Free energy of the three-species Widom–Rowlinson gas on the square lattice

The infinite square lattice has a site at each integer (x,y). Bonds join sites that differ by (1,0) or (0,1). Each site is empty (0, with n = 0) or holds a particle a, b or c (n = 1). cᵢⱼ is 1 for two particles of different species and otherwise 0. The Boltzmann weight has a factor (1 − cᵢⱼ) for each bond and 10^nᵢ for each site. Bound κ = lim Z^(1/N), where Z sums these weights on a rectangle of N sites with free boundaries. The free energy per site is −kT ln κ.

Bounds are rounded outwards (lower ones down, upper ones up). Gaps and percentages come from the printed numbers.

Let λₙ and μₙ be the growth factors of Z per row on an open strip and on a cylinder, with rows of n sites. Building Z column by column instead uses a matrix S that is symmetric, because the weights are mirror symmetric. Rayleigh's principle for S, with half of a strip as trial vector, gives κ^(n−m) ≥ λₙ/λₘ for odd m < n, and tr Sⁿ gives κⁿ ≤ μₙ for even n (Calkin–Wilf).

Each growth factor is the top eigenvalue of a transfer matrix T. Rows equivalent under spatial symmetry, exchanging b with c or exchanging a with b form one class. Entry (i, j) sums the weights of all rows of class j that can follow one of class i. Rows that are forbidden, or that nothing can follow, are left out.

Strip of 1, on 0, a: T = [1 30; 1 10], so λ₁ = (11 + √201)/2 ≈ 12.589.
Strip of 2, on 00, 0a, aa: T = [1 60 300; 1 40 100; 1 20 100] has the characteristic factor x³ − 141x² + 1780x + 4000, so λ₂ ≈ 126.70. Closing it changes nothing, so μ₂ = λ₂.
Strip of 3, on 000, 00a, 0a0, 0aa, a0a, a0b, aaa: T = [1 60 30 600 300 600 3000; 1 40 30 400 100 200 1000; 1 60 10 200 300 600 1000; 1 40 10 200 100 200 1000; 1 20 30 200 100 0 1000; 1 20 30 200 0 100 0; 1 20 10 200 100 0 1000] maps (197, 78, 82, 67, 65, 14, 64) to (267437, 105877, 110997, 90837, 88117, 19017, 86477), so 86477/64 ≤ λ₃ ≤ 19017/14. Numerically, λ₃ ≈ 1352.5.
Cylinder of 3, on 000, 00a, 0aa, aaa: T = [1 90 900 3000; 1 70 500 1000; 1 50 300 1000; 1 30 300 1000] maps (18, 7, 6, 6) to (24048, 9508, 8168, 8028), so 24048/18 ≤ μ₃ ≤ 8168/6. Numerically, μ₃ ≈ 1343.9.

Each eigenvalue lies between a Rayleigh quotient and the largest ratio (Tv)ᵢ/vᵢ of a positive vector (Collatz–Wielandt), and what follows uses those enclosures unrounded, or the exact values. The table takes the best m, and gives the least gap so far in ln κ over the estimated entropy, Δ ≈ 0.31 per site. The time at n = 5 includes finding μ₅.
n | m | κ ≥ | κ ≤ | gap/Δ | time
2 | 1 | 10.0647 | 11.2563 | 36% | <0.01 s
3 | 1 | 10.3651 | – | 27% | <0.01 s
4 | 3 | 10.9016 | 11.0078 | 3.1% | <0.01 s
5 | 3 | 10.9373 | – | 2.1% | 0.01 s
6 | 5 | 10.9936 | 11.0017 | 0.24% | 0.04 s
7 | 5 | 10.9964 | – | 0.16% | 0.04 s
8 | 7 | 11.000854 | 11.001452 | 0.018% | 1 s
9 | 7 | 11.00106 | – | 0.011% | 2 s

The trial vector may also weight the states 0, a, b, c along each side of the strip: (1, 1, 0, 0) lifts √(λ₃/λ₁) from 10.36516 to 11.00068, and (1, 1, 0, 0) lifts √(λ₅/λ₃) from 10.937377 to 11.001436.

Altogether 11.001436 ≤ κ ≤ 11.001452, so 2.3980258 ≤ ln κ ≤ 2.3980273. Averaging each interaction independently, like Pauling, gives κ ≈ 31 × (361/961)² = 4.3745, whose logarithm lies 297% of Δ below the lower bound.